Overlapping pair projectors on a triangle with a tail

Each site has d states, and Pᵢⱼ projects two sites on the pair state (i,j) = Σₖ|kk⟩/√d. Enclose the lowest eigenvalue E₀ of
  (a) H = −4P₁₂ − 2P₁₃ − 2P₂₃ − 3P₃₄, with d = 5
  (b) H = −2P₁₂ − P₁₃ − P₂₃ − 2P₃₄, with d = 3
  (c) H = −3P₁₂ − 4P₁₃ − 4P₂₃ − 3P₃₄, with d = 5
  (d) H = −2P₁₂ − P₁₃ − P₂₃ − 2P₃₄, with d = 4

Bounds, including intermediate ones, are rounded outwards (lower ones down, upper ones up). Percentages come from the rounded numbers as printed.

(a) Giving each term its own lowest eigenvalue, E₀ ≥ −11. Two projectors that share a site obey PP′P = P/d², so their ranges overlap by 1/d. Divide each bond's coupling into weights w for its two ends. Around one site, Σ wP is then at most the top eigenvalue of the Gram matrix with diagonal w and other entries √(ww′)/d. That matrix is diagonal plus rank one, so a number λ, no less than any w, is at least that eigenvalue if Σ w/(dλ − (d − 1)w) ≤ 1. Split −H into the left sides of
  2P₁₂ + P₁₃ ≤ 2.08, as 2/2.4 + 1/6.4 ≤ 0.9896
  2P₁₂ + P₂₃ ≤ 2.08, as 2/2.4 + 1/6.4 ≤ 0.9896
  P₁₃ + P₂₃ + 3P₃₄ ≤ 3.13, as 1/11.65 + 1/11.65 + 3/3.65 ≤ 0.9936
So E₀ ≥ −7.29.

For an upper bound, take 4a + b with a = (1,2)(3,4), b = (1,3)(2,4). Two such products, drawn together, form loops, and overlap by d^(loops − pairs). Pᵢⱼ multiplies that by 1 if i and j are an odd number of steps apart on a loop, by 1/d if an even number, and by 1/d² if on different loops. So
  ⟨a|H|a⟩ = −(7 + 4/25) = −179/25
  ⟨a|b⟩ = 1/5, ⟨a|H|b⟩ = −(1/5)(9 + 2/5) = −47/25
  ⟨b|H|b⟩ = −(2 + 9/25) = −59/25
and ⟨H⟩ = [16·(−179/25) + 8·(−47/25) − 59/25]/[16 + 8·(1/5) + 1] = −3299/465 ≤ −7.0946.

Hence −7.29 ≤ E₀ ≤ −7.0946, a gap of 2.9% of the trial energy's depth below the spectrum's mean (at −11/25). Numerically (uncertified) E₀ ≈ −7.2318, so the upper bound has 70% of the slack.

(b) Term by term, E₀ ≥ −6. Split −H into the left sides of
  P₁₂ + (1/2)P₁₃ ≤ 1.1, as 1/1.3 + 0.5/2.3 ≤ 0.9867
  P₁₂ + (1/2)P₂₃ ≤ 1.1, as 1/1.3 + 0.5/2.3 ≤ 0.9867
  (1/2)P₁₃ + (1/2)P₂₃ + 2P₃₄ ≤ 2.15, as 0.5/5.45 + 0.5/5.45 + 2/2.45 ≤ 0.9999
So E₀ ≥ −4.35.

For an upper bound, take 4a + b with a = (1,2)(3,4), b = (1,3)(2,4). So
  ⟨a|H|a⟩ = −(4 + 2/9) = −38/9
  ⟨a|b⟩ = 1/3, ⟨a|H|b⟩ = −(1/3)(5 + 1/3) = −16/9
  ⟨b|H|b⟩ = −(1 + 5/9) = −14/9
and ⟨H⟩ = [16·(−38/9) + 8·(−16/9) − 14/9]/[16 + 8·(1/3) + 1] = −250/59 ≤ −4.2372.

Hence −4.35 ≤ E₀ ≤ −4.2372, a gap of 3.2% of the trial energy's depth below the spectrum's mean (at −2/3). Numerically E₀ ≈ −4.2997, so the upper bound has 55% of the slack.

(c) Term by term, E₀ ≥ −14. Split −H into the left sides of
  (3/2)P₁₂ + (3/2)P₁₃ ≤ 1.8, as 1.5/3 + 1.5/3 = 1
  (3/2)P₁₂ + (3/2)P₂₃ ≤ 1.8, as 1.5/3 + 1.5/3 = 1
  (5/2)P₁₃ + (5/2)P₂₃ + 3P₃₄ ≤ 3.78, as 2.5/8.9 + 2.5/8.9 + 3/6.9 ≤ 0.9966
So E₀ ≥ −7.38.

For an upper bound, take 3a + b + c with a = (1,2)(3,4), b = (1,3)(2,4), c = (1,4)(2,3). So
  ⟨a|H|a⟩ = −(6 + 8/25) = −158/25
  ⟨a|b⟩ = 1/5, ⟨a|H|b⟩ = −(1/5)(10 + 4/5) = −54/25
  ⟨a|c⟩ = 1/5, ⟨a|H|c⟩ = −(1/5)(10 + 4/5) = −54/25
  ⟨b|H|b⟩ = −(4 + 10/25) = −22/5
  ⟨b|c⟩ = 1/5, ⟨b|H|c⟩ = −(1/5)(8 + 6/5) = −46/25
  ⟨c|H|c⟩ = −(4 + 10/25) = −22/5
and ⟨H⟩ = [9·(−158/25) + 6·(−54/25) + 6·(−54/25) − 22/5 + 2·(−46/25) − 22/5]/[9 + 6·(1/5) + 6·(1/5) + 1 + 2·(1/5) + 1] = −794/115 ≤ −6.9043.

Hence −7.38 ≤ E₀ ≤ −6.9043, a gap of 7.5% of the trial energy's depth below the spectrum's mean (at −14/25). Numerically E₀ ≈ −6.9100, so the lower bound has 99% of the slack.

(d) Term by term, E₀ ≥ −6. Split −H into the left sides of
  P₁₂ + (1/2)P₁₃ ≤ 1.06, as 1/1.24 + 0.5/2.74 ≤ 0.9890
  P₁₂ + (1/2)P₂₃ ≤ 1.06, as 1/1.24 + 0.5/2.74 ≤ 0.9890
  (1/2)P₁₃ + (1/2)P₂₃ + 2P₃₄ ≤ 2.09, as 0.5/6.86 + 0.5/6.86 + 2/2.36 ≤ 0.9933
So E₀ ≥ −4.21.

For an upper bound, take 4a + b with a = (1,2)(3,4), b = (1,3)(2,4). So
  ⟨a|H|a⟩ = −(4 + 2/16) = −33/8
  ⟨a|b⟩ = 1/4, ⟨a|H|b⟩ = −(1/4)(5 + 1/4) = −21/16
  ⟨b|H|b⟩ = −(1 + 5/16) = −21/16
and ⟨H⟩ = [16·(−33/8) + 8·(−21/16) − 21/16]/[16 + 8·(1/4) + 1] = −1245/304 ≤ −4.0953.

Hence −4.21 ≤ E₀ ≤ −4.0953, a gap of 3.1% of the trial energy's depth below the spectrum's mean (at −3/8). Numerically E₀ ≈ −4.1712, so the upper bound has 66% of the slack.